Delsarte–Yudin and Cohn–Woo three-point bounds for 5 particles on the sphere S² with the inverse-cube repulsion 1/r³

N = 5 classical particles lie on the unit sphere in ℝ³, and r is the chord between two. The energy E sums 1/r³ over all 10 pairs, and E₀ is its minimum.

Bounds are rounded outwards (lower ones down, upper ones up). The percentages that pairs and triples leave or close come from the printed bounds.

With t = x·y = 1 − r²/2, a pair has f(t) = 1/(2 − 2t)^(3/2). The zonal polynomials of S² are P₁ = t, P₂ = (3t² − 1)/2, P₃ = (5t³ − 3t)/2, P₄ = (35t⁴ − 30t² + 3)/8, … By the addition theorem, each structure factor S_k = 1 + (2/5) Σ_pairs P_k(t) is a sum of squares. For h = Σ c_k P_k,
E = 12.5 c₀ − 2.5 h(1) + Σ_pairs (f − h) + 2.5 Σ_(k≥1) c_k S_k,
so E₀ ≥ 12.5 c₀ − 2.5 h(1) if h ≤ f and c₁, c₂, … ≥ 0.

Where should h touch f? The uniform moments are ⟨t^j⟩ = 0, 1/3, 0, … If S₁ to S_m vanished, a particle's 4 partners would have Σ t^j = 5⟨t^j⟩ − 1 = −1, 2/3, −1, … up to j = m. Rule m, the Gauss or Radau quadrature for these sums, puts w partners at each root t of a polynomial. As f's derivatives are nonnegative, its Hermite interpolant there is an h ≤ f. Each has c_k ≥ 0, and proves E₀ ≥ 2.5 Σ w f. The last column is the rule's own 1 + Σ w P_(m+1)(t), which no real configuration can make negative. All entries are calculated from the unrounded t and w.
m | polynomial | t (w) | f(t) | lower bound | S_(m+1)
1 | 4t + 1 | −1/4 (4) | 0.2530 | 2.529 | −0.63
2 | (t + 1)(9t + 1) | −1 (0.63), −1/9 (3.38) | 0.1250, 0.3019 | 2.7423 | 0.93
At m = 3, 3t² + 6t + 1 has a root outside (−1, 1). Rule 2 has S₄ = 2.7, S₅ = −0.29, S₆ = 0.83, S₇ = 1.1, S₈ = 2.2. Imposing S_k ≥ 0 up to k = 14 gives 2.7477.

For an explicit h of degree 2, round the nodes to −1, −0.1, −0.1 (doubled where h is tangent). Calculated unrounded and shown to 5 decimals, f's divided differences are
order 0: 0.125, 0.30645, 0.30645
order 1: 0.20162, 0.41789
order 2: 0.24031
h = 0.125 + 0.20162(t + 1) + 0.24031(t + 1)(t + 0.1)
= 0.35065 + 0.46595t + 0.24031t²
= 0.43075 + 0.46595 P₁ + 0.1602 P₂.
Here f − h = (t + 1)(t + 0.1)² f⁽³⁾(ξ)/6 ≥ 0, h(1) = 1.0569 and E₀ ≥ 2.742.

Could real particles follow rule 2? Call its shells A, B. The polynomials ℓ_a = Σ ℓ_ak P_k that are 1 on shell a and 0 on the others are −0.125 − 1.125 P₁, 1.125 + 1.125 P₁. Sums of their products would be uniform averages, so a pair in shell c, at t, would carry 5 Σ ℓ_ak ℓ_bk P_k(t)/n_k − ℓ_a(1)δ_bc − ℓ_b(1)δ_ac triangles with the other sides a and b, where n_k = 1, 3 counts harmonics. The table uses the unrounded t and ℓ.
ab on c | Gram determinant | count
AA on A | −4 | 0.469
AB on A | −1.235 | −0.844
BB on A | −0.049 | 4.219
AA on B | −1.235 | −0.156
AB on B | −0.049 | 0.781
BB on B | 0.96 | 1.594
The count is negative for AB on A and AA on B. The count is positive, although a negative determinant forbids the triangle, for AA on A, BB on A and AB on B.

For three distinct particles x, y, z let u = x·y, v = x·z, p = y·z − uv and q = (1 − u²)(1 − v²). The zonal polynomials of the azimuths about x become Q₀ = 1, Q₁ = p, Q₂ = 2p² − q, Q₃ = 4p³ − 3pq, Q₄ = 8p⁴ − 8p²q + q², Q₅ = 16p⁵ − 20p³q + 5pq², … Averaged over triples, M_k[i, j] = 3⟨u^i v^j Q_k⟩ + ⟨u^(i+j) (1 − u²)^k⟩ is positive semidefinite, by the same addition theorem, and the Gram determinant requires q ≥ p². A semidefinite program adds this up to total degree D, and interval arithmetic verifies its bound.
D | moments | nearest shells t (w) with w > 0.06, uncertified | lower bound | seconds
4 | 10 | −1 (0.5), −0.45 (0.8), −0.04 (2.7) | 2.7928 | 0.1
6 | 22 | −1 (0.4), −0.59 (0.7), −0.08 (2), 0.05 (0.8) | 2.82053 | 0.2
8 | 40 | −1 (0.4), −0.5 (1.2), 0 (2.4) | 2.82367057 | 0.8

The best of 1000 numerical descents has, numerically, the point group D3h and 2 kinds of site (3 + 2). Its pairs lie at t = −1 (×1), −1/2 (×3), 0 (×6), where f = 0.1250, 0.1925, 0.3536. Its verified energy gives 2.82367057 ≤ E₀ ≤ 2.82367062. Pairs alone leave 2.7% of the upper bound. Triples close 59.4% of that at D = 4, 95.9% at D = 6 and over 99.9% at D = 8, leaving under 10⁻⁵%.

At D = 6 the gain over pairs (uncertified) falls to 86% without q ≥ p², 94% without M₀, 28% without M₁ and 33% without M₂. It stays above 95% without M₃. At D = 8, no pair's slack can exceed the gap, so interval bounds on it show that a ground state has every r in [1.413, 1.415], [1.731, 1.733] or [1.999, 2].